Sharing out the kinetic energy in H₈⁷⁺ as a piece of the face-centred cubic lattice

Nuclei 1–8, each of charge 1, are fixed at (0,0,1), (0,1,0), (1,0,0), (1,2,0), (1,3,1), (2,1,0), (2,2,1) and (3,1,1), in units of 0.6/√2. An electron in ℝ³, at distances r₁, …, r₈ from them, has H = −½Δ − 1/r₁ − … − 1/r₈ in atomic units. How well do fragments of fewer than 8 nuclei bound its ground energy E from below?

Bounds are rounded outwards (lower ones down, upper ones up). Gaps, and the percentages of them closed, come from the printed bounds.

The point group Cs makes the sites within {2,3}, {4,6} and {5,8} equivalent. The distances are
site | to 1 | to 2 | to 3 | to 4 | to 5 | to 6 | to 7 | to 8
1 | 0 | 0.6 | 0.6 | 1.04 | 1.34 | 1.04 | 1.2 | 1.34
2 | 0.6 | 0 | 0.6 | 0.6 | 1.04 | 0.849 | 1.04 | 1.34
4 | 1.04 | 0.6 | 0.849 | 0 | 0.6 | 0.6 | 0.6 | 1.04
5 | 1.34 | 1.04 | 1.34 | 0.6 | 0 | 1.04 | 0.6 | 1.2
7 | 1.2 | 1.04 | 1.04 | 0.6 | 0.6 | 0.6 | 0 | 0.6

If H is an average of Hamiltonians with charges on fewer sites, E is at least the average of their ground energies, since H's ground state is a trial state for each of these fragments. If each fragment's weight is shared among its images under Cs, it's enough to match the total charges 1 on {1}, 2 on {2,3}, 2 on {4,6}, 2 on {5,8} and 1 on {7}. Single atoms do best with charge 8 each and the weights 1/8, 1/4, 1/4, 1/4 and 1/8, which gives E ≥ −32. For more sites, a search with linear programs picks weights, and charges in steps of 0.5. Beyond pairs it skips some sets of sites, favouring the most spread out. Pairs are certified in spheroidal coordinates, larger fragments by Birman–Schwinger.

With nearest-neighbour pairs:
−½Δ − 4/r₁ − 4/r₂ (sites 0.6 apart) ≥ −16.22, weight 1/4
−½Δ − 4/r₂ − 4/r₃ (sites 0.6 apart) ≥ −16.22, weight 1/8
−½Δ − 4/r₄ − 4/r₅ (sites 0.6 apart) ≥ −16.22, weight 1/4
−½Δ − 4/r₄ − 4/r₆ (sites 0.6 apart) ≥ −16.22, weight 1/8
−½Δ − 4/r₅ − 4/r₇ (sites 0.6 apart) ≥ −16.22, weight 1/4
The charges add up: (1/4)(4) = 1 on {1}; (1/4)(4) + (1/8)(8) = 2 on {2,3}; (1/4)(4) + (1/8)(8) = 2 on {4,6}; (1/4)(4) + (1/4)(4) = 2 on {5,8}; (1/4)(4) = 1 on {7}. So E ≥ −(1/4)(16.22) − (1/8)(16.22) − (1/4)(16.22) − (1/8)(16.22) − (1/4)(16.22) ≥ −16.22.

With all pairs:
−½Δ − 4/r₁ − 4/r₄ (sites 1.04 apart) ≥ −12.53, weight 1/4
−½Δ − 4/r₂ − 4/r₇ (sites 1.04 apart) ≥ −12.53, weight 1/4
−½Δ − 4/r₂ − 4/r₈ (sites 1.34 apart) ≥ −11.29, weight 1/4
−½Δ − 4/r₄ − 4/r₈ (sites 1.04 apart) ≥ −12.53, weight 1/4
The charges add up: (1/4)(4) = 1 on {1}; (1/4)(4) + (1/4)(4) = 2 on {2,3}; (1/4)(4) + (1/4)(4) = 2 on {4,6}; (1/4)(4) + (1/4)(4) = 2 on {5,8}; (1/4)(4) = 1 on {7}. So E ≥ −(1/4)(12.53) − (1/4)(12.53) − (1/4)(11.29) − (1/4)(12.53) ≥ −12.22.

With triples:
−½Δ − 2.5/r₁ − 3/r₄ − 3/r₈ (sites 1.04, 1.34, 1.04 apart) ≥ −10.47, weight 2/5
−½Δ − 2/r₂ − 2/r₃ − 3/r₇ (sites 0.6, 1.04, 1.04 apart) ≥ −9.13, weight 1/3
−½Δ − 2.5/r₂ − 3/r₅ − 3/r₆ (sites 1.04, 0.849, 1.04 apart) ≥ −11.32, weight 4/15
The charges add up: (2/5)(2.5) = 1 on {1}; (1/3)(4) + (4/15)(2.5) = 2 on {2,3}; (2/5)(3) + (4/15)(3) = 2 on {4,6}; (2/5)(3) + (4/15)(3) = 2 on {5,8}; (1/3)(3) = 1 on {7}. So E ≥ −(2/5)(10.47) − (1/3)(9.13) − (4/15)(11.32) ≥ −10.25.

With quadruples:
−½Δ − 2/r₁ − 2/r₂ − 3/r₅ − 3/r₆ (sites 0.6, 1.34, 1.04, 1.04, 0.849, 1.04 apart) ≥ −12.83, weight 6/121
−½Δ − 2.5/r₁ − 1.5/r₄ − 1.5/r₆ − 1.5/r₇ (sites 1.04, 1.04, 1.2, 0.6, 0.6, 0.6 apart) ≥ −8.67, weight 31/121
−½Δ − 3/r₁ − 2/r₄ − 2/r₆ − 1.5/r₇ ≥ −11.37, weight 21/242
−½Δ − 2/r₂ − 2/r₃ − 1.5/r₅ − 2.5/r₇ (sites 0.6, 1.04, 1.04, 1.34, 1.04, 0.6 apart) ≥ −10.12, weight 47/242
−½Δ − 2/r₂ − 2.5/r₃ − 3/r₅ − 3/r₈ (sites 0.6, 1.04, 1.34, 1.34, 1.04, 1.2 apart) ≥ −12.52, weight 1/22
−½Δ − 2.5/r₂ − 2/r₅ − 2/r₆ − 1.5/r₈ (sites 1.04, 0.849, 1.34, 1.04, 1.2, 0.6 apart) ≥ −9.64, weight 89/242
The charges add up: (6/121)(2) + (31/121)(2.5) + (21/242)(3) = 1 on {1}; (6/121)(2) + (47/242)(4) + (1/22)(4.5) + (89/242)(2.5) = 2 on {2,3}; (6/121)(3) + (31/121)(3) + (21/242)(4) + (89/242)(2) = 2 on {4,6}; (6/121)(3) + (47/242)(1.5) + (1/22)(6) + (89/242)(3.5) = 2 on {5,8}; (31/121)(1.5) + (21/242)(1.5) + (47/242)(2.5) = 1 on {7}. So E ≥ −(6/121)(12.83) − (31/121)(8.67) − (21/242)(11.37) − (47/242)(10.12) − (1/22)(12.52) − (89/242)(9.64) ≥ −9.93.

All 8 nuclei together, with 9 Sturmian shells each, give −9.4991 ≤ E ≤ −9.4924 in 2.3 s. Gaps are measured from −9.4924.
fragments | site sets tried | lower | gap/(−E) | previous gap closed | added time
atoms | 5 | −32 | 237% | – | –
nearest-neighbour pairs | 7 | −16.22 | 71% | 70% | 0.2 s
all pairs | 16 | −12.22 | 29% | 59% | 0.6 s
triples | 16 | −10.25 | 8.0% | 72% | 23 s
quadruples | 13 | −9.93 | 4.6% | 42% | 35 s

By weight, the chosen pairs are 1.12 apart, against 0.892 over all 28 pairs. Searching again without one pair and its equivalents takes −12.22 to −12.59 for {4,8}, −12.53 for {2,8}, −12.34 for {1,4} and −12.34 for {2,7}. The pair bound lets each fragment choose its own state, with these uncertified moments:
state | ⟨−½Δ⟩ | ⟨1/r⟩ at 1 | ⟨1/r⟩ at 2,3 | ⟨1/r⟩ at 4,6 | ⟨1/r⟩ at 5,8 | ⟨1/r⟩ at 7
{1,4}, charges 4, 4 | 6.99 | 2.44 | – | 2.44 | – | –
{2,7}, charges 4, 4 | 6.99 | – | 2.44 | – | – | 2.44
{2,8}, charges 4, 4 | 7.16 | – | 2.30 | – | 2.30 | –
{4,8}, charges 4, 4 | 6.99 | – | – | 2.44 | 2.44 | –
all 8 | 2.8 | 1.21 | 1.55 | 1.88 | 1.26 | 1.70
On average they pay 7.03 of kinetic energy for 19.3 of attraction, where the real state pays 2.8 for 12.3.